Handy–Bessis bounds for the asymmetric double well 0.1x⁸ + 4x³ + x² − 5x

A particle on the whole line has H = ½p² + V, with V = 0.1x⁸ + 4x³ + x² − 5x and ħ = m = 1. V has a local minimum of −1.78 at x ≈ 0.567; a local minimum of −1.54 at x ≈ −1.62; a local maximum of 2.64 at x ≈ −0.740. Bound the lowest level, E₀.

Bounds, including derived ones, are rounded outwards (lower ones down, upper ones up). Widths come from the printed numbers.

The lowest state has no node, so μₜ = ∫xᵗψ dx are the moments of a positive measure. For a test function h, (H − E)h = R with
  R = −0.5h″ + (0.1x⁸ + 4x³ + x² − 5x − E)h.
At E = E₀, ∫Rψ dx = 0. Taking h = xᵗ gives
  0.1μₜ₊₈ + 4μₜ₊₃ + μₜ₊₂ − 5μₜ₊₁ − Eμₜ − 0.5t(t − 1)μₜ₋₂ = 0
With μ₀ = 1, in terms of E, μ₁, μ₂, μ₃, μ₄, μ₅ and μ₆,
  μ₈ = 10E + 50μ₁ − 10μ₂ − 40μ₃
  μ₉ = 10Eμ₁ + 50μ₂ − 10μ₃ − 40μ₄
  μ₁₀ = 10 + 10Eμ₂ + 50μ₃ − 10μ₄ − 40μ₅
  μ₁₁ = 30μ₁ + 10Eμ₃ + 50μ₄ − 10μ₅ − 40μ₆

Their Hankel matrix must be positive. For instance,
  μ₆μ₈ − μ₇² = 10Eμ₆ + 50μ₁μ₆ − 10μ₂μ₆ − 40μ₃μ₆ − μ₇² ≥ 0
Where that fails, some h has R > 0, which the integral above forbids at E₀. At E = −0.8,
  h = x⁶ + 3x⁵ − 3x⁴ − 12x³ + 10x + 15
  h″ = 30x⁴ + 60x³ − 36x² − 72x
  R = 0.1x¹⁴ + 0.3x¹³ − 0.3x¹² − 1.2x¹¹ + 5x⁹ + 14.5x⁸ − 14x⁷ − 65.2x⁶ + 5.4x⁵ + 82.6x⁴ + 30.4x³ − 17x² − 31x + 12
R is positive, with minimum 0.25 at x ≈ 0.473. As h > 0 too, the local energy E + R/h exceeds E, and E₀ > −0.8 (Barta).
At E = 0.7,
  h = x⁸ + 2x⁷ − 6x⁶ − 12x⁵ + 10x⁴ + 26x³ + 7x² − 23.2x − 15
  h″ = 56x⁶ + 84x⁵ − 180x⁴ − 240x³ + 120x² + 156x + 14
  R = 0.1x¹⁶ + 0.2x¹⁵ − 0.6x¹⁴ − 1.2x¹³ + x¹² + 6.6x¹¹ + 9.7x¹⁰ − 29.32x⁹ − 66.2x⁸ + 56.6x⁷ + 150.2x⁶ − 29.6x⁵ − 132.8x⁴ − 16.4x³ + 36.1x² + 13.24x + 3.5
R is positive, with minimum 0.34 at x ≈ 0.931. Here h changes sign at x ≈ −0.741 and 1.32. Kept only where h < 0, so that hR < 0, the test function is a trial state of energy below E, so E₀ < 0.7.
The table has the best bounds found as more moments are used, each with an exactly checked h. Diagonalization guides the search for E. The interval's width is relative to the first excitation energy, E₁ − E₀ ≈ 1.60.

moments up to | matrix size | E₀ | width | seconds
x⁸ | 5 | ≥ −1.79 | — | 0.02
x¹⁰ | 6 | ≥ −1.79 | — | 0.02
x¹² | 7 | ≥ −1.51 | — | 0.03
x¹⁴ | 8 | [−0.52, 2.80] | 2.1 | 0.05
x¹⁶ | 9 | [−0.40, 0.53] | 0.58 | 0.04
x²⁰ | 11 | [−0.03, 0.20] | 0.14 | 0.06
x²⁴ | 13 | [0.090, 0.120] | 0.019 | 0.1
x²⁸ | 15 | [0.1005, 0.1038] | 0.0021 | 0.1
x³² | 17 | [0.10100, 0.10145] | 2.8×10⁻⁴ | 0.2
x⁴⁰ | 21 | [0.101173, 0.1011810] | 5.0×10⁻⁶ | 0.3

Any positive factor may multiply both the measure and the test function, which changes the recursion. With moments up to x²⁴, and factors scaled to the diagonalized state's size:

factor | E₀ | width
exp(−0.3x²) | [0.0991, 0.109] | 0.0062
exp(−0.8x²) | [0.1002, 0.1019] | 0.0011
exp(−2x²) | [0.0990, 0.10163] | 0.0016
exp(−0.2x⁴) | [0.095, 0.1041] | 0.0057
exp(−0.5x⁴) | ≤ 0.108 | —
exp(−x⁴) | ≤ 0.114 | —

With the factor exp(−0.8x²),
  R = −0.5h″ + 1.6xh′ + (0.1x⁸ + 4x³ − 0.28x² − 5x + 0.8 − E)h
  0.1μₜ₊₈ + 4μₜ₊₃ − 0.28μₜ₊₂ − 5μₜ₊₁ + [0.8(2t + 1) − E]μₜ − 0.5t(t − 1)μₜ₋₂ = 0
At E = −0.2,
  h = x⁸ + 10x⁷ + 30x⁶ − 60x⁵ − 30x⁴ − 60x³ + 70x² + 120x + 112
  h′ = 8x⁷ + 70x⁶ + 180x⁵ − 300x⁴ − 120x³ − 180x² + 140x + 120
  h″ = 56x⁶ + 420x⁵ + 900x⁴ − 1200x³ − 360x² − 360x + 140
  R = 0.1x¹⁶ + x¹⁵ + 3x¹⁴ − 6x¹³ − 3x¹² − 2x¹¹ + 46.72x¹⁰ + 124.2x⁹ − 273.4x⁸ − 131.2x⁷ + 358.4x⁶ − 303.2x⁵ + 88.4x⁴ + 316.4x³ − 157.36x² − 68x + 42
R is positive, with minimum 6.5 at x ≈ −0.640. Also h > 0, so E₀ > −0.2.
At E = 0.6,
  h = x⁶ + 600x⁴ + 800x³ − 300x² − 1400x − 1000
  h′ = 6x⁵ + 2400x³ + 2400x² − 600x − 1400
  h″ = 30x⁴ + 7200x² + 4800x − 600
  R = 0.1x¹⁴ + 60x¹² + 80x¹¹ − 30x¹⁰ − 136x⁹ − 100.28x⁸ + 2395x⁷ + 3041.8x⁶ − 4424x⁵ − 5571x⁴ + 1892x³ + 2660x² + 80x + 100
R is positive, with minimum 38 at x ≈ 0.979. Here h changes sign at x ≈ −1.11 and 1.28, so E₀ < 0.6.

moments up to | E₀ with this factor | width | seconds
x⁸ | ≥ −4.24 | — | 0.03
x¹⁰ | [−0.89, 2.66] | 2.2 | 0.03
x¹² | [−0.50, 0.51] | 0.63 | 0.03
x¹⁴ | [−0.27, 0.45] | 0.45 | 0.03
x¹⁶ | [−0.08, 0.23] | 0.19 | 0.04
x²⁰ | [0.0978, 0.112] | 0.0089 | 0.06
x²⁴ | [0.1002, 0.1019] | 0.0011 | 0.09
x²⁸ | [0.10110, 0.10142] | 2.0×10⁻⁴ | 0.1
x³² | [0.10112, 0.101197] | 4.8×10⁻⁵ | 0.2
x⁴⁰ | [0.1011772, 0.1011797] | 1.6×10⁻⁶ | 0.3

Perturbation theory about the oscillator 1.28x², whose lowest state is exp(−0.8x²), multiplies that state by 1 + h₁ + h₂ + …, with
  h₁ = (3072000x − 24843x² − 1638400x³ − 105000x⁴ − 44800x⁶ − 15360x⁸)/1966080
Its partial sums, of the terms as rounded, compare with the best bounds on E₀ as follows.

order | energy term | sum | (sum − nearer bound)/(E₁ − E₀)
0 and 1 | ≈ 0.813 | 0.813 | 0.44
2 | ≈ −1.184 | −0.371 | −0.30
3 | ≈ 6.427 | 6.056 | 3.7
4 | ≈ −227.056 | −221.000 | −140

Let E* be the lowest level for V = 0.1x⁸ + 2x³ + x² − 5x. With test functions exp(−0.8x²) h,
  R = −0.5h″ + 1.6xh′ + (0.1x⁸ + 2x³ − 0.28x² − 5x + 0.8 − E)h
  0.1μₜ₊₈ + 2μₜ₊₃ − 0.28μₜ₊₂ − 5μₜ₊₁ + [0.8(2t + 1) − E]μₜ − 0.5t(t − 1)μₜ₋₂ = 0
  μ₈ = −8 + 10E + 50μ₁ + 2.8μ₂ − 20μ₃
  μ₉ = −24μ₁ + 10Eμ₁ + 50μ₂ + 2.8μ₃ − 20μ₄
  μ₁₀ = 10 − 40μ₂ + 10Eμ₂ + 50μ₃ + 2.8μ₄ − 20μ₅
At E = −0.75,
  h = x⁶ − 2x⁵ − 2x⁴ + 0.5x³ + 5x² + 5.3x + 3.3
  h′ = 6x⁵ − 10x⁴ − 8x³ + 1.5x² + 10x + 5.3
  h″ = 30x⁴ − 40x³ − 24x² + 3x + 10
  R = 0.1x¹⁴ − 0.2x¹³ − 0.2x¹² + 0.05x¹¹ + 0.5x¹⁰ + 2.53x⁹ − 3.95x⁸ − 8.44x⁷ + 22.71x⁶ + 0.76x⁵ − 24.2x⁴ + 3.291x³ + 8.326x² − 1.305x + 0.115
R is positive, with minimum 0.028 at x ≈ 0.950. Also h > 0, so E* > −0.75.
At E = −0.3,
  h = x⁴ − 1.3x² − 1.9x − 0.8
  h′ = 4x³ − 2.6x − 1.9
  h″ = 12x² − 2.6
  R = 0.1x¹² − 0.13x¹⁰ − 0.19x⁹ − 0.08x⁸ + 2x⁷ − 0.28x⁶ − 7.6x⁵ + 4.064x⁴ + 5.432x³ − 1.866x² − 1.13x + 0.42
R is positive, with minimum 0.045 at x ≈ 0.389. Here h changes sign at x ≈ −0.599 and 1.66, so E* < −0.3.
Moments up to x⁴⁰ put E* in [−0.58895573, −0.58895548], and E* − E₀ in [−0.69013543, −0.69013268].